Rydberg blockade on a 13-site patch of the Lieb lattice, at detuning Δ = 1

13 atoms sit on a square grid of spacing 1 (dots are empty):
  .  .  1  .  .
  2  3  4  5  6
  .  .  7  .  .
  8  9 10 11 12
  .  . 13  .  .
A radius of 1.6 blockades 20 pairs: 1–3, 1–4, 1–5, 2–3, 3–4, 3–7, 4–5, 4–7, 5–6, 5–7, 7–9, 7–10, 7–11, 8–9, 9–10, 9–13, 10–11, 10–13, 11–12, 11–13. No such pair may be doubly excited. In units of half the Rabi frequency, H = −Σ σˣᵢ − Δk on the allowed configurations, where k counts excited atoms and Δ = 1. Bound the lowest energy E₀.

Bounds, including those on Hψ/ψ, ⟨k⟩ and the cliques' levels, are rounded outwards (lower ones down, upper ones up). Widths come from the printed bounds.

Keeping the blockade only inside the cliques {1,3,4}, {2}, {5,6}, {7,10,11}, {8,9}, {12}, {13} enlarges the space, which can only lower the energy. Each clique is then a superatom whose drive grows as √size, with lowest level −(1 + √(1 + 4×3))/2 > −2.303, −(1 + √(1 + 4×2))/2 = −2 and −(1 + √(1 + 4×1))/2 > −1.619, so E₀ ≥ −2×2.303 − 2×2 − 3×1.619 = −13.463.

Off-diagonal elements are ≤ 0, so E₀ ≥ min Hψ/ψ for any ψ > 0 (Barta). The N(k) configurations with k excitations leave at most F(k) atoms free to be excited. Take ψ = 1.05ᵏ. Then Hψ/ψ (last column) is lowest for an excited set that leaves the most free:
k | N | such a set | its free atoms | F | −k/1.05 − k − 1.05F ≥
0 | 1 | {} | {1…13} | 13 | −13.65
1 | 13 | {2} | {1,4…13} | 11 | −13.51
2 | 58 | {2,6} | {1,4,7…13} | 9 | −13.36
3 | 115 | {1,2,6} | {7…13} | 7 | −13.21
4 | 108 | {1,2,6,8} | {7,10,11,12,13} | 5 | −13.06
5 | 47 | {1,2,6,8,12} | {7,10,13} | 3 | −12.92
6 | 10 | {1,2,6,7,8,12} | {13} | 1 | −12.77
7 | 1 | {1,2,6,7,8,12,13} | {} | 0 | −13.67
So this ψ gives E₀ ≥ −13.67. From above, ψ = 1.6ᵏ weights the rows by N×2.56ᵏ ≈ 1, 33.3, 380, 1929, 4639, 5168, 2815, 721. The unrounded weights give ⟨k⟩ ≥ 4.648, so E₀ ≤ −(1 + 2/1.6)⟨k⟩ ≤ −10.45.

Now let ψ be any function of k. Barta gives E₀ ≥ −13.03 if every ratio r(k) = ψ(k+1)/ψ(k) has F(k)r(k) ≤ 13.03 − k − k/r(k−1). Rounding each down:
  r(0) = 13.03/13 → 1.002
  r(1) = (13.03 − 1 − 1/1.002)/11 → 1.002
  r(2) = (13.03 − 2 − 2/1.002)/9 → 1.003
  r(3) = (13.03 − 3 − 3/1.003)/7 → 1.005
  r(4) = (13.03 − 4 − 4/1.005)/5 → 1.009
  r(5) = (13.03 − 5 − 5/1.009)/3 → 1.024
  r(6) = (13.03 − 6 − 6/1.024)/1 → 1.17
and finally 13.03 − 7 − 7/1.17 ≈ 0.047 ≥ 0. This is a tridiagonal eigenproblem with squared off-diagonals (k+1)F(k) = 13, 22, 27, 28, 25, 18, 7. Rayleigh's upper bound replaces F(k) by its mean (k+1)N(k+1)/N(k), giving 13, 2²×58/13 ≈ 17.8, 3²×115/58 ≈ 17.8, 4²×108/115 ≈ 15.0, 5²×47/108 ≈ 10.9, 6²×10/47 ≈ 7.66, 7²×1/10 ≈ 4.90.

Or each excited atom brings its own factor:
atoms | neighbours | factor | true occupation ≈
2, 6, 8, 12 | 2: {3} | 1.37 | 0.71
1, 13 | 1: {3,4,5} | 1.24 | 0.64
3, 5, 9, 11 | 3: {1,2,4,7} | 0.48 | 0.004
4, 10 | 4: {1,3,5,7} | 0.59 | 0.04
7 | 7: {3,4,5,9,10,11} | 1.24 | 0.58
Of the 353 configurations, none is worse than the first of these three:
  {1,2,6,7,8,12,13} excited, none free: −7 − 3/1.24 − 4/1.37 ≥ −12.340
  {3,5,9,11} excited, none free: −4 − 4/0.48 ≥ −12.334
  {2,4,6,9,11} excited, none free: −5 − 2/1.37 − 1/0.59 − 2/0.48 ≥ −12.322
So E₀ ≥ −12.340, against −13.67 with one factor.

Barta's and Rayleigh's bounds, each optimized separately, with parameters counted after symmetry and widths relative to the 4.4579 that driving provably gains below −7:
  ψ(k), from the two tridiagonal eigenvalues (7 parameters): [−13.0252, −10.5678], 55%
  a factor per excited atom (5 parameters): [−12.3229, −11.4433], 20%
  × a function of k (11 parameters): [−11.8761, −11.4459], 9.7%
  × a factor per free atom (15 parameters): [−11.5109, −11.4570], 1.2%
  × pair factors at distance 2 in the blockade graph (21 parameters): [−11.4981, −11.4571], 0.92%
  eigenvector (all 353 configurations): [−11.4580, −11.4579]

Eigenvectors also give E₀ ≥ −10.3138 at Δ = 0.75 and −12.7106 at 1.25. By concavity in Δ, the ground state's ⟨k⟩ lies between 4(11.4579 − 10.3138) = 4.5764 and 4(12.7106 − 11.4579) = 5.0108.